Closed-walk bounds for the Kitaev model on a three-coordinated hexagonal net, K = (1, 1, 1)

Spins 1/2, with their three Pauli matrices Γ, sit on an infinite three-coordinated hexagonal net. Its 3D cell has twelve sites (A1 to A12), and A4(0,0,1) is A4 shifted by (0,0,1) cells. Each cell's 18 bonds form three symmetry classes:
class 1, K₁ = 1: A1–A2, A3–A4(0,0,1), A5–A6, A7–A8(0,0,1), A9–A12, A10–A11 (making dimers)
class 2, K₂ = 1: A1–A11(0,−1,−1), A2–A9(1,0,1), A3–A5, A4–A7, A6–A8, A10–A12(1,1,0) (making dimers)
class 3, K₃ = 1: A1–A4, A2–A3, A5–A10, A6–A11(0,0,−1), A7–A12, A8–A9 (making dimers)
A site uses a different Γ for each of its bonds in H = Σ K ΓᵢΓⱼ. Bound the ground-state energy per site, e, without assuming a flux sector.

Bounds are rounded outwards (lower ones down, upper ones up). Gaps come from the printed bounds.

Kitaev's mapping turns H into free Majorana fermions with conserved bond signs uᵢⱼ = −uⱼᵢ = ±1. For the best signs, e = −⟨|ε|⟩/2, averaged over the eigenvalues ε of Mᵢⱼ = iKuᵢⱼ. Row sums show |ε| ≤ 3. The moments μₙ = ⟨εⁿ⟩ count closed walks, and odd loops cancel against their reverses. Let w₁, w₂, w₃, w₄, w₅, w₆, w₇ be the mean product of iu around these loops, from −1 (π flux) to 1:
w₁: A5–A6–A8–A9–A12–A7–A8(0,0,1)–A6(0,0,1)–A11–A10, six decagons a cell
w₂: A1–A2–A3–A5–A6–A8–A9–A12–A7–A4, six decagons a cell
w₃: A3–A5–A6–A8–A9–A12–A7–A8(0,0,1)–A9(0,0,1)–A12(0,0,1)–A7(0,0,1)–A4(0,0,1), six dodecagons a cell
w₄: A1–A4–A7–A8(0,0,1)–A6(0,0,1)–A5(0,0,1)–A3(0,0,1)–A2(0,0,1)–A1(0,0,1)–A11(0,−1,0)–A10(0,−1,0)–A5(0,−1,0)–A6(0,−1,0)–A11(0,−1,−1), twelve 14-site loops a cell
w₅: A1–A2–A3–A5–A6–A8–A7(0,0,−1)–A12(0,0,−1)–A9(0,0,−1)–A8(0,0,−1)–A6(0,0,−1)–A5(0,0,−1)–A3(0,0,−1)–A4, six 14-site loops a cell
w₆: A1–A2–A3–A5–A6–A8–A7(0,0,−1)–A4(0,0,−1)–A3(0,0,−2)–A2(0,0,−2)–A9(1,0,−1)–A12(1,0,−1)–A10(0,−1,−1)–A11(0,−1,−1), six 14-site loops a cell
w₇: A1–A4–A7–A8(0,0,1)–A9(0,0,1)–A12(0,0,1)–A7(0,0,1)–A4(0,0,1)–A1(0,0,1)–A11(0,−1,0)–A10(0,−1,0)–A5(0,−1,0)–A6(0,−1,0)–A11(0,−1,−1), six 14-site loops a cell
With ΣK² = 3 at A1,
  μ₂ = 3
  μ₄ = 15
  μ₆ = 87
  μ₈ = 543
  μ₁₀ = 3543 + 10w₁ + 10w₂
  μ₁₂ = 23823 + 240w₁ + 240w₂ + 12w₃
  μ₁₄ = 163719 + 3640w₁ + 3640w₂ + 336w₃ + 28w₄ + 14w₅ + 14w₆ + 14w₇

Cauchy–Schwarz gives e ≥ −√μ₂/2 ≥ −0.8661. An even polynomial that touches t = |ε| from above at 1 and 5/2 uses more:
  1475 + 2211t² − 272t⁴ + 16t⁶ − 3430t = (t − 1)²(2t − 5)²(59 + 28t + 4t²) ≥ 0.
Averaging gives 3430⟨|ε|⟩ ≤ 5420 for any flux. So e ≥ −271/343 > −0.7901.

For a trial sector, take u = 1 along each bond as listed, but −1 on A1–A2 and A7–A12, repeated in every cell. Then w₁ = 1, w₂ = 1, w₃ = 1, w₄ = 1, w₅ = 1, w₆ = 1 and w₇ = 1, and this sector has μ₄ = 15 and μ₆ = 87. Hölder's inequality gives e ≤ −√(μ₂³/μ₄)/2 ≤ −0.6708, and polynomials under |ε| of degree 8, 12, 16, 20 and 32 give −0.7276, −0.7492, −0.7576, −0.7615 and −0.7670. An uncertified band sum is −0.7695.

Any even polynomial above |ε| on [0, 3] bounds e from below once every loop is given its worst flux. A linear program picks one of each degree, and Sturm's theorem checks it. The last two columns describe the uncertified optimum, and like the gap they use the loop relations.
degree | loop types | e ≥ | with loop relations | relative gap to −0.7670 | touches at t | w₁, w₂, w₃, w₄
2 | 0 | −0.8661 | −0.8661 | 13% | 1.7 | –
4 | 0 | −0.8204 | −0.8204 | 7.0% | 1.4, 3.0 | –
6 | 0 | −0.7899 | −0.7899 | 3.0% | 1.0, 2.4 | –
8 | 0 | −0.7829 | −0.7829 | 2.1% | 0.9, 2.3, 3.0 | –
10 | 2 | −0.7781 | −0.7781 | 1.4% | 0.8, 2.0, 2.7 | 1, 1
12 | 3 | −0.7764 | −0.7759 | 1.2% | 0.7, 1.8, 2.5, 3.0 | 1, 1, 1
14 | 7 | −0.7750 | −0.7740 | 0.91% | 0.6, 1.6, 2.3, 2.8 | 1, 1, 1, 1
16 | 14 | −0.7747 | −0.7732 | 0.81% | 0.6, 1.4, 2.2, 2.7, 3.0 | 1, 1, 1, 1
18 | 39 | −0.7746 | −0.7723 | 0.69% | 0.5, 1.3, 2.0, 2.5, 2.9 | 1, 1, 1, 1
20 | 89 | −0.7746 | −0.7719 | 0.64% | 0.5, 1.2, 1.9, 2.4, 2.8, 3.0 | 1, 1, 1, 1
Loops of types 1 and 2 merge into one of type 3, whose sign is their product. That relation requires w₁ + w₂ − w₃ ≤ 1. Without the relations, the optimum at degree 12 has w₁ = 1, w₂ = 1 and w₃ = −1, which makes the left side 3.

The best lower bound is the table's entry for degree 20 with loop relations, from a separate polynomial that isn't printed. So −0.7719 ≤ e ≤ −0.7670. At degree 20 with the loop relations, w₁ ≤ −0.76 would force e ≥ −0.7668, so over 12% of those decagons have zero flux. The 0.0049 between the bounds is too wide for this energy argument to fix the sign of w₁, w₂ or w₃. Only w₁, w₂ and w₃ were tested in this way.